Bounds from concavity in the attractive Hubbard model on a chain with four-rings, pentagons and four sites per cell at n = 1

Spin-½ electrons move on an infinite one-dimensional lattice with sites A, B, C and D in each cell. Each cell's bonds, with the far end's cell offset in brackets, are of four types:
  α: A–D
  β: B–D, C–D
  γ: B–D(1), D–C(1)
  δ: C–B(1)
Coordination numbers are 1 for A, 3 for B and C, and 5 for D.

  H = −Σ_bonds t T_ij + Σ_sites U d_i,

with T_ij = Σ_σ (c†_iσ c_jσ + h.c.), n_i = n_i↑ + n_i↓ and d_i = n_i↑ n_i↓. Here t = 1 and U = −8. There is n = 1 electron per site, and e is the ground-state energy per site. What do energy bounds at other values of U prove about w = ⟨∂H/∂U⟩ per site, in any ground state at U = −8?

Bounds on e and w are rounded outwards (lower ones down, upper ones up). Gaps come from the printed numbers.

Here w = 0.25⟨d_i on A⟩ + 0.5⟨d_i on B and C⟩ + 0.25⟨d_i on D⟩, averaged over equivalent terms. The ground state at U = −8 is a trial state at any other U, so e(U) ≤ e(−8) + (U + 8)w. A lower bound at a larger U therefore limits w from below, and one at a smaller U from above.

Lower bounds come from Anderson's argument. In a symmetry-averaged state equivalent terms have equal means, so one cell of H − μ Σ n_i has the same mean as any cluster operator h with the same total coefficient for each type of term. That mean is at least the lowest level of h over all particle numbers, or the sum of these if several clusters share h. The equivalent sites are B ~ C. The coefficients are optimized on the sites C0 B1 D1 D2 (I) and A0 C0 D0 B1 (II), and then on A0 B0 C0 D0 A1 B1 C1 D1, there with T_ij and S_i·S_j allowed on further pairs (S_i the spin at i), in 6 s a point. Sites are named by position, so B1 is site B of cell 1. Upper bounds are from matrix-product states of bond dimension up to 56. The gap between the two is given relative to the energy that the upper bound gains over uncorrelated sites, filled at random so as to minimize just the on-site terms.

At U = −8, with sites numbered from 1 as listed, the coefficients on four sites, at μ = −4, round to
  h on I = −1.5 T_23 − 2 T_24 − T_12 + 0.09 d_1 − 16.23 d_2 − 0.57 d_3 − 3.61 d_4 − 0.05 n_1 + 8.12 n_2 + 0.28 n_3 + 1.81 n_4.
  h on II = −T_13 − 0.5 T_23 − 8 d_1 + 0.14 d_2 − 3.82 d_3 + 4 n_1 − 0.07 n_2 + 1.91 n_3.
With 0, 1, 2, … electrons the lowest levels are about 0.00, −0.37, −2.234, −2.237, −2.240, −2.240, −2.246, −0.36, 0.00 on I; 0.00, −0.20, −0.793, −0.793, −0.793, −0.793, −0.793, −0.20, 0.00 on II. The proved minima give e ≥ [−2.2464 − 0.7933 − 4 × 4]/4 ≥ −4.760. A separate certificate, not shown, has less rounded coefficients, and its own minima over all particle numbers give −4.759.

At U = −16, the coefficients on four sites, at μ = −8, round to
  h on I = −1.54 T_23 − 2 T_24 − T_12 + 0.08 d_1 − 32.15 d_2 − 1.96 d_3 − 6.42 d_4 − 0.04 n_1 + 16.07 n_2 + 0.98 n_3 + 3.21 n_4.
  h on II = −T_13 − 0.46 T_23 − 16 d_1 + 0.07 d_2 − 7.62 d_3 + 8 n_1 − 0.03 n_2 + 3.81 n_3.
The levels are about 0.00, −0.12, −1.215, −1.214, −1.214, −1.212, −1.212, −0.13, −0.01 on I; 0.00, −0.09, −0.414, −0.414, −0.414, −0.412, −0.405, −0.09, 0.01 on II. The proved minima give e ≥ [−1.2154 − 0.4138 − 8 × 4]/4 ≥ −8.408. A separate certificate with less rounded coefficients gives −8.406.

The table's other lower bounds, including all those on 8 sites, come from separate certificates that are not shown. Unless stated otherwise, what follows uses the better lower bound in each row.
U | lower bound, 4 sites | lower bound, 8 sites | upper bound | uncorrelated sites | gap
−32 | −16.201 | −16.212 | – | – | –
−24 | −12.270 | −12.279 | – | – | –
−16 | −8.406 | −8.405 | −8.209 | −8.000 | 94%
−12 | −6.536 | −6.518 | – | – | –
−8 | −4.759 | −4.704 | −4.396 | −4.000 | 78%
−6 | −3.930 | −3.846 | – | – | –
−4 | −3.162 | −3.042 | −2.668 | −2.000 | 56%
−2 | −2.476 | −2.318 | – | – | –
0 | −1.903 | −1.698 | – | – | –

The chords from U = −8 are:
  to −32: w ≤ (−4.396 + 16.201)/24 ≤ 0.492
  to −24: w ≤ (−4.396 + 12.270)/16 ≤ 0.493
  to −16: w ≤ (−4.396 + 8.405)/8 ≤ 0.502
  to −12: w ≤ (−4.396 + 6.518)/4 ≤ 0.531
  to −6: w ≥ (−3.846 + 4.396)/2 ≥ 0.275
  to −4: w ≥ (−3.042 + 4.396)/4 ≥ 0.338
  to −2: w ≥ (−2.318 + 4.396)/6 ≥ 0.346
  to 0: w ≥ (−1.698 + 4.396)/8 ≥ 0.337
So 0.346 ≤ w ≤ 0.492, from U = −2 and −32. The trial state has 0.458 (uncertified). With four sites the range is 0.320 to 0.492. The short chord to −6 is not the best, and over so small a step the gap 0.308 amounts to 0.15 in w.

At U = −16 the best chords go to −8 and −32: w ≥ (−4.704 + 8.209)/8 ≥ 0.438 and w ≤ (−8.209 + 16.201)/16 ≤ 0.500, against 0.488 in the trial state.
At U = −4 the best chords go to 0 and −16: w ≥ (−1.698 + 2.668)/4 ≥ 0.242 and w ≤ (−2.668 + 8.405)/12 ≤ 0.479, against 0.397 in the trial state.
These two ranges overlap, so they do not prove that w changes at all. Concavity also fills in the table: e(−7) is at least the average of −4.704 and −3.846, so at least −4.275, and at most −4.396 + 1 × (0.492) ≤ −3.904.